Charge transfer with three strictly correlated electrons on 8 sites of a square lattice

A finite lattice model has three electrons, at most one per site. The sites are A (0,0), B (1,0), C (2,0), D (0,1), E (1,1), F (2,1), G (1,2), H (2,2):

  A B C
  D E F
    G H

The gate-screened pair energy 120(1/r − 1/√(r² + 36)) is rounded to w = 100, 65, 41, 35, 24 at squared distances r² = 1, 2, 4, 5, 8. For 0 ≤ x ≤ 0.7 the mean occupations are ρ = A 0.4, B 0.4, C x, D 0.7 − x, E 0.3, F 0.7 − x, G x, H 0.5. A plan is a mixture of configurations (lists of occupied sites) with these means, and V(x) is the least mean repulsion of any plan.

The pair energies are
    B   C   D   E   F   G   H
A 100  41 100  65  35  35  24
B     100  65 100  65  41  35
C          35  65 100  35  41
D             100  41  65  35
E                 100 100  65
F                      65 100
G                         100

Lower bounds. For a potential u on the sites, let c be the least of repulsion minus summed u over the 56 configurations. Averaging over a plan gives V(x) ≥ c + Σ u_i ρ_i(x), a line of slope u_C + u_G − u_D − u_F. Each u below is optimal at the stated x, and a configuration that attains c is in brackets.
1. At x = 0, u = (24, 19, 5, 41, 65, 70, 0, 24) has c = 176 − 135 = 41 (ADF) and Σuρ = 126.4 − 106x, so V ≥ 167.4 − 106x.
2. At x = 0.7, u = (0, 65, 36, 0, 65, 31, 41, 36) has c = 111 − 77 = 34 (ACG) and Σuρ = 85.2 + 46x, so V ≥ 119.2 + 46x.
3. Lines 1 and 2 cross at x ≈ 0.32, where u = (0, 41, 17, 5, 65, 36, 5, 0) has c = 171 − 82 = 89 (ACE) and Σuρ = 64.6 − 19x, so V ≥ 153.6 − 19x.
4. Lines 1 and 3 cross at x ≈ 0.16, where u = (0, 36, 12, 17, 72, 77, 17, 41) has c = 154 − 113 = 41 (AEH) and Σuρ = 122.3 − 65x, so V ≥ 163.3 − 65x.
5. Lines 2 and 3 cross at x ≈ 0.53, where u = (0, 46, 17, 0, 65, 31, 41, 36) has c = 111 − 58 = 53 (ACG) and Σuρ = 77.6 + 27x, so V ≥ 130.6 + 27x.
6. Lines 3 and 4 cross at x ≈ 0.21, where u = (0, 36, 12, 5, 60, 36, 5, 0) has c = 111 − 17 = 94 (ACG) and Σuρ = 61.1 − 24x, so V ≥ 155.1 − 24x.

Upper bounds. At both ends, and wherever the highest line changes, a plan attains it:
x = 0: 0.4 BDF + 0.3 AEH + 0.2 DFH + 0.1 ADF costs 0.4·171 + 0.3·154 + 0.2·176 + 0.1·176 = 167.4.
Lines 1 and 4, x = 4.1/41 = 0.1: 0.4 BDF + 0.3 AEH + 0.1 AFG + 0.1 CDH + 0.1 DFH costs 0.4·171 + 0.3·154 + 0.1·135 + 0.1·111 + 0.1·176 = 156.8.
Lines 4 and 6, x = 8.2/41 = 0.2: 0.3 AEH + 0.3 BDF + 0.2 CDH + 0.1 AFG + 0.1 BFG costs 0.3·154 + 0.3·171 + 0.2·111 + 0.1·135 + 0.1·171 = 150.3.
Lines 6 and 3, x = 1.5/5 = 0.3: 0.3 AEH + 0.2 BDF + 0.2 BFG + 0.2 CDH + 0.1 ACG costs 0.3·154 + 0.2·171 + 0.2·171 + 0.2·111 + 0.1·111 = 147.9.
Lines 3 and 5, x = 23/46 = 0.5: 0.3 ACG + 0.2 BDH + 0.2 BFG + 0.2 CEH + 0.1 AEH costs 0.3·111 + 0.2·135 + 0.2·171 + 0.2·171 + 0.1·154 = 144.1.
Lines 5 and 2, x = 11.4/19 = 0.6: 0.4 ACG + 0.2 CEH + 0.1 BDH + 0.1 BEH + 0.1 BFG + 0.1 BGH costs 0.4·111 + 0.2·171 + 0.1·135 + 0.1·200 + 0.1·171 + 0.1·176 = 146.8.
x = 0.7: 0.4 ACG + 0.2 BGH + 0.2 CEH + 0.1 BCG + 0.1 BEH costs 0.4·111 + 0.2·176 + 0.2·171 + 0.1·176 + 0.1·200 = 151.4.
Mixing neighbouring plans attains it in between, so V is exact throughout. Its greatest sag below its end-to-end chord is 12.64, and relative to that the largest gap was 109% with 2 lines, 19% with 3, 11% with 4 and 3.5% with 5.

At a kink two potentials are optimal, so their difference stops a combination of counts n from fluctuating:
x | slope | in every optimal plan
0.1 | −106 → −65 | 10n(BGH) − 31n(AD) = −21
0.2 | −65 → −24 | 12n(ABC) − 29n(FH) = −17
0.3 | −24 → −19 | n(BCE) = 1
0.5 | −19 → 27 | 36n(GH) + 5n(B) − 5n(DF) = 36, and also n(GH) = 1
0.6 | 27 → 46 | n(BC) = 1
For any bias b between −19 and 27, V(x) − bx is least at x = 0.5.